Exactly solvable pieces for the spin-1 Heisenberg model on a bond-depleted triangular lattice, J = (1, 1, 1)

Spins 1 sit on an infinite triangular lattice with 4/9 of its bonds removed. Its 2D cell has three sites (A1, A2, B), and A2(1,0) is A2 shifted by (1,0) cells. Each cell's five bonds form three symmetry classes:
class 1, J₁ = 1: A1–A2(1,0), A1–A2(0,1) (making chains)
class 2, J₂ = 1: A1–B, A2–B (making three-site paths)
class 3, J₃ = 1: A1–A2 (making dimers)
H = Σ J Sᵢ·Sⱼ counts each bond once, with ħ = 1. Bound the ground-state energy per site, e.

Decimal bounds are rounded outwards (lower ones down, upper ones up). Gaps and percentages come from the printed numbers.

Let cₖ be the mean of ⟨S·S⟩ over class k. The classes have 2/3, 2/3 and 1/3 bonds per site, so e = (2/3)c₁ + (2/3)c₂ + (1/3)c₃. An operator inequality on a small piece, averaged over its symmetry copies, constrains c₁, c₂ and c₃ in any state. Minimizing e under such constraints gives a lower bound. A piece's sites are numbered as listed, and a sum of spins shares its letter with its quantum number.

Single bonds allow −2 ≤ c₁, c₂, c₃ ≤ 1, so e ≥ −10/3, with the optimum c = (−2, −2, −2).

Stars.
(a) On the two-arm star {B, A1, A2}, K = S₂+S₃ and T = S₁+K give S₁·K = (1/2)T(T+1) − (1/2)K(K+1) − 1, with minimum −3 at (K, T) = (2, 1) (next −2 at (1, 0), then −1 at (1, 1) and (2, 2)). Its two bonds of class 2 give 2c₂ ≥ −3, which the last optimum's −4 violates.
(b) On the four-arm star {A1, A2, B, A2(1,0), A2(0,1)}, K = S₂+S₃+S₄+S₅ and T = S₁+K give S₁·K = (1/2)T(T+1) − (1/2)K(K+1) − 1, with minimum −5 at (K, T) = (4, 3) (next −4 at (3, 2), then −3 at (2, 1)). Its bonds 1–4, 1–5 (class 1), 1–3 (class 2) and 1–2 (class 3) give 2c₁ + c₂ + c₃ ≥ −5, which the last optimum's −8 violates.
By (a) and (b), e = (1/6)(2c₂) + (1/3)(2c₁ + c₂ + c₃) ≥ −1/2 − 5/3 = −13/6, now at c = (−1, −3/2, −3/2).

Simplices.
(c) On the triangle {A1, A2, B}, T = S₁+S₂+S₃ gives S₁·S₂ + S₁·S₃ + S₂·S₃ = (1/2)T(T+1) − 3, with minimum −3 at T = 0 (next −2 at 1, then 0 at 2). Its bonds 1–3, 2–3 (class 2) and 1–2 (class 3) give 2c₂ + c₃ ≥ −3, which the last optimum's −9/2 violates.
The new optimum also rests on a piece of an earlier kind.
(d) The two-arm star {A1, A2(1,0), A2(0,1)} has the levels of (a). Its two bonds of class 1 give 2c₁ ≥ −3, which the last optimum's −2 satisfies.
By (d) and (c), e = (1/3)(2c₁) + (1/3)(2c₂ + c₃) ≥ −1 − 1 = −2, now at c = (−3/2, −1, −1).

Pieces with weighted inner bonds.
(e) On the 5-site piece {A1, A2(1,0), A2(0,1), A2, B}, K = S₄+S₅, L = S₂+S₃+K and T = S₁+L give S₁·L + S₄·S₅ = (1/2)T(T+1) − (1/2)L(L+1) + (1/2)K(K+1) − 3, with minimum −5 at (K, L, T) = (0, 2, 1) and (1, 3, 2) (next −4). Its bonds 1–2, 1–3 (class 1), 1–5, 4–5 (class 2) and 1–4 (class 3) give 2c₁ + 2c₂ + c₃ ≥ −5, which the last optimum's −6 violates.
By (e), e = (1/3)(2c₁ + 2c₂ + c₃) ≥ −5/3, now at c = (−1, −1, −1).

Trial states give upper bounds.
Point the spins in a plane, with A1 at 0°, A2 at 120°, B at 240°, and turn them by 60° and 60° per cell along the two axes. Then c₁ = cos 180°, c₂ = cos 120° and c₃ = cos 120°, so e ≤ −7/6 < −1.1666.
Put A2 down and A1 and B up in every cell. Then 2 of 2, 1 of 2 and 1 of 1 bonds are antiparallel, so c = (−1, 0, −1) and e ≤ −1.
On each antiparallel bond, with i up and j down, now apply exp(−2iθ SˣᵢSʸⱼ), and write s = sin θ, u = cos θ. These gates commute, and a partner of spin S shortens a site's mean spin by u^(2S). Summing 2S over a site's partners gives m = 6 (A1), 8 (A2) and 2 (B). With g = uᵐ⁻¹, a gated bond's ⟨S·S⟩ is multiplied by gᵢgⱼ + s(gᵢ + gⱼ), and any other's by u^(2S) for each partner that its ends don't share:
  c₁ = −u¹² − su⁵ − su⁷
  c₂ = (1/2)u⁴ − (1/2)u⁸ − (1/2)su − (1/2)su⁷
  c₃ = −u¹² − su⁵ − su⁷
At s = 0.18, c ≈ (−1.14686, −0.13889, −1.14686) and e ≤ −1.2394.
Or isolate the triangle {A1, A2, B}, repeated in every cell. Rotation-averaged ground states make all other bonds vanish. On {A1, A2, B}, the levels are those of (c). So e ≤ (−3)/3 = −1.

Each row keeps the pieces above it, except in the last column. Gaps run from the exact fractions above to the −1.2394 of the gated state, relative to its magnitude.
pieces added | inequalities kept for these pieces (the strongest for each left side) | e ≥ | gap | e ≥ from these and single bonds
single bonds | 6 | −3.3334 | 169% | −3.3334
stars | 9 | −2.1667 | 75% | −2.1667
simplices | 1 | −2.0000 | 61% | −2.3334
pieces with weighted inner bonds | 16 | −1.6667 | 34% | −1.6667
The last column also rests on:
  for simplices, e = (2/3)c₁ + (1/3)(2c₂ + c₃) ≥ −4/3 − 1 = −7/3
Of the inequalities kept in all rows together, 21 aren't printed above, as no bound in the table needs them.

So −1.6667 ≤ e ≤ −1.2394. With e ≤ −1.2394, the inequalities above force −1.500 ≤ c₁ ≤ −0.359; −1.500 ≤ c₂ ≤ 0.641.

Varying J₂ alone also uses:
  2c₁ + c₃ ≥ −4, from equal weights on the three-arm star {A1, A2, A2(1,0), A2(0,1)}
  2c₁ + c₂ ≥ −4, from equal weights on the three-arm star {A1, B, A2(1,0), A2(0,1)}
  4c₂ + c₃ ≥ −5, from weights 2 (1–2, 1–3) and 1 (2–3) on the triangle {B, A1, A2}
  4c₁ + 3c₂ + 2c₃ ≥ −9, from weights 2 (1–2, 1–3, 1–4, 1–5) and 1 (4–5) on the 5-site piece {A1, A2(1,0), A2(0,1), A2, B}
The bound is then a broken line:
J₂ | optimal c | e ≥
0 to 3/4 | (−7/6, −1/3, −5/3) | −4/3 − (2/9)J₂
3/4 to 1 | (−1, −1, −1) | −1 − (2/3)J₂
1 to 2 | (−4/3, −4/3, 1/3) | −7/9 − (8/9)J₂